Ground-state bootstrap of a loop of three Josephson junctions

Superconducting islands 1 and 2 and the ground, 0, are joined by the junctions 1–0 (area 0.5), 1–2 (flux phase π/2) and 2–0. A junction of the default area, 1, has capacitance C and Josephson energy 6, in units of e²/2C. A further capacitance C joins 1–2. H = 4nᵀc⁻¹n + V, where c is the capacitance matrix in units of C, nⱼ = −i ∂/∂φⱼ counts Cooper pairs, with no cut-off, and
  V = −3 cos φ₁ − 6 cos φ₂ + 6 sin(φ₁ − φ₂).
Bound the ground energy E₀ on both sides.

Bounds, including derived ones, are rounded outwards (lower ones down, upper ones up). Gaps and growth factors come from the printed numbers.

Here c = [2.5, −2; −2, 3], so the charging energy is (24n₁² + 32n₁n₂ + 20n₂²)/7. For an angle θ, write i[H, θ] = 2κm with [θ, m] = i, and V′ = i[m, V]. The stationarity of m sin tθ is the recursion 2κt⟨m cos tθ m⟩ = ⟨V′ sin tθ⟩ − ½κt³⟨cos tθ⟩. For instance, at t = 1:
  θ = φ₁: κ = 24/7, m = (3n₁ + 2n₂)/3, V′ = 3 sin φ₁ + 4 sin φ₂ + 2 cos(φ₁ − φ₂)
    ⟨m cos θ m⟩ = (21 − 24⟨cos φ₁⟩ + 14⟨sin φ₂⟩ − 21⟨cos 2φ₁⟩ − 28⟨cos(φ₁ + φ₂)⟩ + 28⟨cos(φ₁ − φ₂)⟩ + 14⟨sin(2φ₁ − φ₂)⟩)/96
  θ = φ₁ − φ₂: κ = 12/7, m = (2n₁ − n₂)/3, V′ = 2 sin φ₁ − 2 sin φ₂ + 6 cos(φ₁ − φ₂)
    ⟨m cos θ m⟩ = (7⟨cos φ₁⟩ + 7⟨cos φ₂⟩ − 6⟨cos(φ₁ − φ₂)⟩ − 7⟨cos(2φ₁ − φ₂)⟩ − 7⟨cos(φ₁ − 2φ₂)⟩ + 21⟨sin(2φ₁ − 2φ₂)⟩)/24
  θ = φ₂: κ = 20/7, m = 0.8n₁ + n₂, V′ = 2.4 sin φ₁ + 6 sin φ₂ − 1.2 cos(φ₁ − φ₂)
    ⟨m cos θ m⟩ = 0.525 − 0.105⟨sin φ₁⟩ − 0.25⟨cos φ₂⟩ − 0.21⟨cos(φ₁ + φ₂)⟩ + 0.21⟨cos(φ₁ − φ₂)⟩ − 0.525⟨cos 2φ₂⟩ + 0.105⟨sin(φ₁ − 2φ₂)⟩

For a real periodic F, H is the local energy ε = (H exp F)/exp F plus a positive form in the operators ∂ⱼ − ∂ⱼF. Take
  F = 0.4 cos φ₁ + 0.8 cos φ₂ − sin(φ₁ − φ₂)
  ∂₁F = −0.4 sin φ₁ − cos(φ₁ − φ₂)
  ∂₂F = −0.8 sin φ₂ + cos(φ₁ − φ₂)
  ε = (−358 − 285 cos φ₁ + 80 sin φ₁ − 650 cos φ₂ − 80 sin φ₂ + 48 cos 2φ₁ + 128 cos(φ₁ + φ₂) − 128 cos(φ₁ − φ₂) + 750 sin(φ₁ − φ₂) + 160 cos 2φ₂ − 80 sin(2φ₁ − φ₂) − 80 sin(φ₁ − 2φ₂) − 150 cos(2φ₁ − 2φ₂))/175
A sum of squares proves ε ≥ −9, so E₀ ≥ −9. With more harmonics,
  F = 0.39 cos φ₁ + 1.07 cos φ₂ − 0.02 cos(φ₁ + φ₂) + 0.05 cos(φ₁ − φ₂) − 1.34 sin(φ₁ − φ₂) − 0.06 cos 2φ₂ + 0.06 cos(2φ₁ − 2φ₂)
  ε = (−121542 − 55418 cos φ₁ + 28676 sin φ₁ − 89380 cos φ₂ − 20904 sin φ₂ + 9394 cos 2φ₁ + 536 sin 2φ₁ + 25904 cos(φ₁ + φ₂) − 3216 sin(φ₁ + φ₂) − 31176 cos(φ₁ − φ₂) + 119952 sin(φ₁ − φ₂) + 33265 cos 2φ₂ + 536 sin 2φ₂ − 1560 cos(2φ₁ + φ₂) − 1788 cos(2φ₁ − φ₂) − 20904 sin(2φ₁ − φ₂) − 7596 cos(φ₁ + 2φ₂) + 2942 cos(φ₁ − 2φ₂) − 28676 sin(φ₁ − 2φ₂) − 12840 cos 3φ₂ − 48 cos(3φ₁ − φ₂) + 76 cos(2φ₁ + 2φ₂) − 39393 cos(2φ₁ − 2φ₂) − 4020 sin(2φ₁ − 2φ₂) + 432 cos(φ₁ + 3φ₂) − 72 cos(φ₁ − 3φ₂) + 3216 sin(φ₁ − 3φ₂) + 720 cos 4φ₂ + 1872 cos(3φ₁ − 2φ₂) + 2568 cos(2φ₁ − 3φ₂) + 360 cos(3φ₁ − 3φ₂) − 9648 sin(3φ₁ − 3φ₂) − 288 cos(2φ₁ − 4φ₂) + 432 cos(4φ₁ − 4φ₂))/35000
Now ε ≥ −8.38, so E₀ ≥ −8.38.

At level L, an operator O combines products of up to L of V's exponentials, and of up to L − 1 with one nⱼ. Every state has ⟨O†O⟩ ≥ 0, and the ground state is stationary and has ⟨O†[H, O]⟩ ≥ 0 too. The least and greatest ⟨H⟩ that they allow bound E₀, by exactly checked semidefinite duals. The gap is from the lower bound to the best trial energy, relative to the zero-point energy, E₀ − min V ≈ 5.30.

L | operators | lower, from ⟨O†O⟩ alone | lower | upper | gap | seconds
1 | 9 | −8.41 | −8.31 | none | 0.075 | 0.06
2 | 33 | −7.941 | −7.9165 | −6.89 | 0.0012 | 0.9

Trial states give E₀ ≤ −6.30 (a product state) and E₀ ≤ −7.9100 (all |nⱼ| ≤ 15). With constraints left out at level 2:

restriction | lower | distance from the best trial energy grows by
no exponential multiplies an nⱼ | −7.996 | ×13
only multiples of one term's angle | −7.9196 | ×1.5
⟨O†[H, O]⟩ ≥ 0 only at level 1, stationarity kept | −7.939 | ×4.5
no product of two exponentials | −7.955 | ×6.9
no new operator uses φ₁ | −7.923 | ×2.0

The constraints bound other means too. The last two columns are uncertified.

mean of | certified at level 2, with ⟨H⟩ ≤ the trial energy | an optimum of ⟨O†O⟩ ≥ 0 at level 1 | product state
cos φ₁ | [0.4557, 0.4601] | 0.46 | 0.52
sin(φ₁ − φ₂) | [−0.7780, −0.7746] | −0.78 | −0.53
cos φ₂ | [0.7181, 0.7247] | 0.72 | 0.76
n₁² | [0.673, 0.685] | 0.56 | 0.40
n₁n₂ | [−0.543, −0.531] | −0.46 | 0 within 10⁻⁴
cos(φ₁ − φ₂) | [0.2675, 0.2703] | 0.27 | 0.26
n₂² | [0.897, 0.912] | 0.75 | 0.58

With a flux phase of 0 on junction 1–2 instead, level 2 and a trial state put E₀ in [−9.2632, −9.2555], lower by at least 1.33. With a flux phase of π on junction 1–2 instead, level 2 and a trial state put E₀ in [−5.5006, −5.4938], higher by at least 2.40. The harmonic approximation min V + ½Σω, with min V ≈ −13.211 and ω ≈ 4.91, 6.40, gives −7.556, which is provably too high.